From DQG towards DQG+T1+T2, one inequality at a time: H₃SiBH with B–Si at 4 Å, (5e, 6o)

The model geometry is Cs, with these bond lengths in Å: B–Si 1.98; B–H1 1.20; Si–H2, Si–H4 1.49; Si–H3 1.50. Angles: H3–Si–B 118°, H2–Si–B 108°, H1–B–Si 143°. Dihedrals: H2–Si–B–H1 122°, H3–Si–B–H1 0°. From there B–Si is set to 4 Å, the pieces moving rigidly. H is the Coulomb Hamiltonian of 5 electrons in the 6 natural orbitals of a ²A′ CASSCF/def2-SVP solution, with 9 inner orbitals (7 a′, 2 a″) kept full. This finite model is defined by its integrals in double precision, and its lower bounds say nothing about the continuum.

Orbitals (Cs labels; main atomic weights):
1 (a′): σ(B–H1); H1 1s 51%, B 2p 32%
2 (a′): on B; B 2s 69%, B 2p 29%
3 (a′): on Si; Si 3p 75%, Si 3s 18%
4 (a′), 5 (a″): B 2p
6 (a′): σ*(B–H1); H1 1s 48%, B 2p 34%

The determinant Φ with occupations |221000⟩ and unpaired spins up lies at −315.6284 hartree. E is H's lowest doublet eigenvalue, in millihartree (mEh) from there, and −E will be called the correlation energy. Starting from the DQG lower bound, how much does each short violated inequality of type T1 or T2 buy?

Energy bounds are rounded outwards (lower ones down, upper ones up). The gaps and percentages that follow come from the printed numbers.

⟨H⟩ is linear in the one- and two-electron density matrices (the moments), so its minimum under conditions that every state obeys is a lower bound, here certified in interval arithmetic. The minimizing moments are called the optimum. With annihilators a, occupations n = a†a and their total N, ⟨B†B⟩ ≥ 0 for any linear combination B of monomials aa (D), a†a† (Q) or a†a (G). For aaa (T1) or a†aa (T2), the three-electron terms cancel in ⟨B†B + BB†⟩ ≥ 0. With S_z = S = 1/2, the sum rules are ⟨X(N↑ − 3)⟩ = ⟨X(N↓ − 2)⟩ = ⟨XS₊⟩ = 0 for X = 1 or a†a.

Full CI (115 ²A′ functions) gives a state Ψ with the leading weights |221000⟩ 0.916, |201020⟩ 0.036, |201200⟩ 0.035, |021002⟩ 0.0070, |211100⟩ 0.0020, |210020⟩ 0.0011 and occupations 1.983, 1.852, 0.999, 0.075, 0.074, 0.017. Ψ proves E ≤ −52.8912 and is numerically exact, so a lower bound's gap to that is its own slack. DQG gives E ≥ −54.99, a gap of 4.0% of the correlation energy, and DQG+T1+T2 gives E ≥ −52.8949 (0.0070%, in 6.3 s). Each step below finds a few monomials that expose a violation in the last optimum, imposes the condition on all their combinations (a small block of its matrix), and minimizes again. Progress is given as a share of the way from DQG to DQG+T1+T2. Moments are uncertified, and those of the DQG optimum include the occupations 1.978, 1.843, 0.999, 0.081, 0.080, 0.020.

Step 1. The optimum violates T1 on orbitals 2 [on B] and 4, 5 [B 2p]. Take B₁ = a₅↓a₅↑a₄↑ and B₂ = a₄↑a₂↓a₂↑ (braces are anticommutators).
rounded mean of | Ψ | DQG
{B₁†, B₁} = n₄↑n₅↑n₅↓ + (1−n₄↑)(1−n₅↑)(1−n₅↓) = 1 − n₄↑ − n₅↑ − n₅↓ + n₄↑n₅↑ + n₄↑n₅↓ + n₅↑n₅↓ | 0.924 | 0.922
{B₂†, B₂} = n₂↑n₂↓n₄↑ + (1−n₂↑)(1−n₂↓)(1−n₄↑) | 0.036 | 0.034
{B₁†, B₂} = [n₄↑ + (1−n₄↑)]a†₅↑a†₅↓a₂↓a₂↑ = a†₅↑a†₅↓a₂↓a₂↑ | −0.182 | −0.184
In the last column the cross term's size exceeds the Cauchy–Schwarz limit √(0.922×0.034) = 0.177. For B = B₁ + 5B₂, ⟨B†B + BB†⟩ = 0.922 + 25×0.034 − 10×0.184 = −0.068, against 0.004 in Ψ. Then E ≥ −54.90, up by 0.09, and 4.3% of the way.

Step 2. The optimum violates T1 on orbitals 2 [on B] and 4, 5 [B 2p]. Take B₁ = a₅↑a₄↓a₄↑ and B₂ = a₅↑a₂↓a₂↑.
rounded mean of | Ψ | after step 1
{B₁†, B₁} = n₄↑n₄↓n₅↑ + (1−n₄↑)(1−n₄↓)(1−n₅↑) = 1 − n₄↑ − n₄↓ − n₅↑ + n₄↑n₄↓ + n₄↑n₅↑ + n₄↓n₅↑ | 0.9240 | 0.9200
{B₂†, B₂} = n₂↑n₂↓n₅↑ + (1−n₂↑)(1−n₂↓)(1−n₅↑) | 0.0359 | 0.0327
{B₁†, B₂} = [n₅↑ + (1−n₅↑)]a†₄↑a†₄↓a₂↓a₂↑ = a†₄↑a†₄↓a₂↓a₂↑ | −0.1796 | −0.1797
In the last column the cross term's size exceeds the Cauchy–Schwarz limit √(0.9200×0.0327) = 0.1734. For B = B₁ + 5B₂, ⟨B†B + BB†⟩ = 0.9200 + 25×0.0327 − 10×0.1797 = −0.0595, against 0.0255 in Ψ. Then E ≥ −54.84, up by 0.06, and 7.2% of the way.

Step 3. The optimum violates T2 on orbitals 1 [σ(B–H1)], 2 [on B] and 6 [σ*(B–H1)]. Take B₁ = a†₂↓a₂↑a₁↑ and B₂ = a†₂↓a₆↑a₁↑.
rounded mean of | Ψ | after step 2
{B₁†, B₁} = n₁↑n₂↑(1−n₂↓) + (1−n₁↑)(1−n₂↑)n₂↓ = n₂↓ + n₁↑n₂↑ − n₁↑n₂↓ − n₂↑n₂↓ | 0.0038 | 0.0086
{B₂†, B₂} = n₁↑(1−n₂↓)n₆↑ + (1−n₁↑)n₂↓(1−n₆↑) | 0.0005 | −0.0006
{B₁†, B₂} = [n₁↑(1−n₂↓) − (1−n₁↑)n₂↓]a†₂↑a₆↑ = (n₁↑ − n₂↓)a†₂↑a₆↑ | 0.0000 | 0.0038
The last column's −0.0006 for B₂ is already impossible, and the cross term makes it worse. For B = B₁ − 2B₂, ⟨B†B + BB†⟩ = 0.0086 − 4×0.0006 − 4×0.0038 = −0.0090, against 0.0058 in Ψ. Then E ≥ −54.75, up by 0.09, and 11% of the way.

Step 4. The optimum violates T2 on orbitals 1 [σ(B–H1)], 2 [on B] and 6 [σ*(B–H1)]. For B = a†₂↑a₆↓a₁↓, {B†, B} = n₁↓(1−n₂↑)n₆↓ + (1−n₁↓)n₂↑(1−n₆↓) = n₂↑ − n₁↓n₂↑ + n₁↓n₆↓ − n₂↑n₆↓ has the mean 0.0005 in Ψ, but −0.0014 in that optimum. Then E ≥ −54.69, up by 0.06, and 14% of the way.

Step 5. The optimum violates T2 on orbitals 1 [σ(B–H1)], 2 [on B] and 6 [σ*(B–H1)]. Take B₁ = a†₁↑a₆↑a₂↓ and B₂ = a†₂↑a₆↑a₁↓.
rounded mean of | Ψ | after step 4
{B₁†, B₁} = (1−n₁↑)n₂↓n₆↑ + n₁↑(1−n₂↓)(1−n₆↑) = n₁↑ − n₁↑n₂↓ − n₁↑n₆↑ + n₂↓n₆↑ | 0.0817 | 0.0797
{B₂†, B₂} = n₁↓(1−n₂↑)n₆↑ + (1−n₁↓)n₂↑(1−n₆↑) | 0.0006 | −0.0001
{B₁†, B₂} = −[n₆↑ + (1−n₆↑)]a†₂↑a†₂↓a₁↓a₁↑ = −a†₂↑a†₂↓a₁↓a₁↑ | −0.0054 | −0.0097
The last column's −0.0001 for B₂ is already impossible, and the cross term makes it worse. For B = B₁ + 5B₂, ⟨B†B + BB†⟩ = 0.0797 − 25×0.0001 − 10×0.0097 = −0.0198, against 0.0427 in Ψ. Then E ≥ −54.67, up by 0.02, and 15% of the way.

Step 6. The optimum violates T2 on orbitals 2 [on B] and 6 [σ*(B–H1)]. For B = a†₆↓a₆↑a₂↑, {B†, B} = n₂↑n₆↑(1−n₆↓) + (1−n₂↑)(1−n₆↑)n₆↓ = n₆↓ + n₂↑n₆↑ − n₂↑n₆↓ − n₆↑n₆↓ has the rounded mean 0.0000 in Ψ, but −0.0012 in that optimum. Then E ≥ −54.57, up by 0.10, and 20% of the way.

Step 7. The optimum violates T2 on orbitals 4, 5 [B 2p]. For B = a†₅↓a₅↑a₄↓, {B†, B} = n₄↓n₅↑(1−n₅↓) + (1−n₄↓)(1−n₅↑)n₅↓ = n₅↓ + n₄↓n₅↑ − n₄↓n₅↓ − n₅↑n₅↓ has the rounded mean 0.0000 in Ψ, but −0.0010 in that optimum. Then E ≥ −54.56, up by 0.01, and 21% of the way.

Step 8. The optimum violates T2 on orbitals 1 [σ(B–H1)], 2 [on B] and 6 [σ*(B–H1)]. Take B₁ = a†₂↑a₆↓a₁↓ and B₂ = a†₆↑a₆↓a₁↓.
rounded mean of | Ψ | after step 7
{B₁†, B₁} = n₁↓(1−n₂↑)n₆↓ + (1−n₁↓)n₂↑(1−n₆↓) = n₂↑ − n₁↓n₂↑ + n₁↓n₆↓ − n₂↑n₆↓ | 0.0005 | 0.0009
{B₂†, B₂} = n₁↓(1−n₆↑)n₆↓ + (1−n₁↓)n₆↑(1−n₆↓) | 0.0000 | 0.0001
{B₁†, B₂} = −[n₁↓n₆↓ − (1−n₁↓)(1−n₆↓)]a†₆↑a₂↑ = (1 − n₁↓ − n₆↓)a†₆↑a₂↑ | 0.0000 | −0.0014
In the last column the cross term's size exceeds the Cauchy–Schwarz limit √(0.0009×0.0001) = 0.0003. For B = B₁ + B₂, ⟨B†B + BB†⟩ = 0.0009 + 0.0001 − 2×0.0014 = −0.0018, against 0.0005 in Ψ. Then E ≥ −54.52, up by 0.04, and 22% of the way.

Some later steps, taken in the same way:
step | type | the block's lowest eigenvalue | E ≥ | of the way | gap over −E
10 | T1 | −0.0010 | −54.48 | 24% | 3.0%
15 | T2 | −0.00073 | −54.42 | 27% | 2.9%
20 | T2 | −0.00050 | −54.34 | 31% | 2.7%
30 | T2 | −0.00043 | −54.20 | 38% | 2.5%
40 | T2 | −0.00073 | −54.12 | 42% | 2.3%

At step 10, withdrawing the block of step 1, 2, 3, 4, 5, 6, 7 or 8 would cost under 0.01, under 0.01, 0.08, under 0.01, 0.10, 0.01, 0.01 or 0.05 mEh. After step 40, the whole matrices still have an eigenvalue of −0.0023 in T1 and −0.0053 in T2.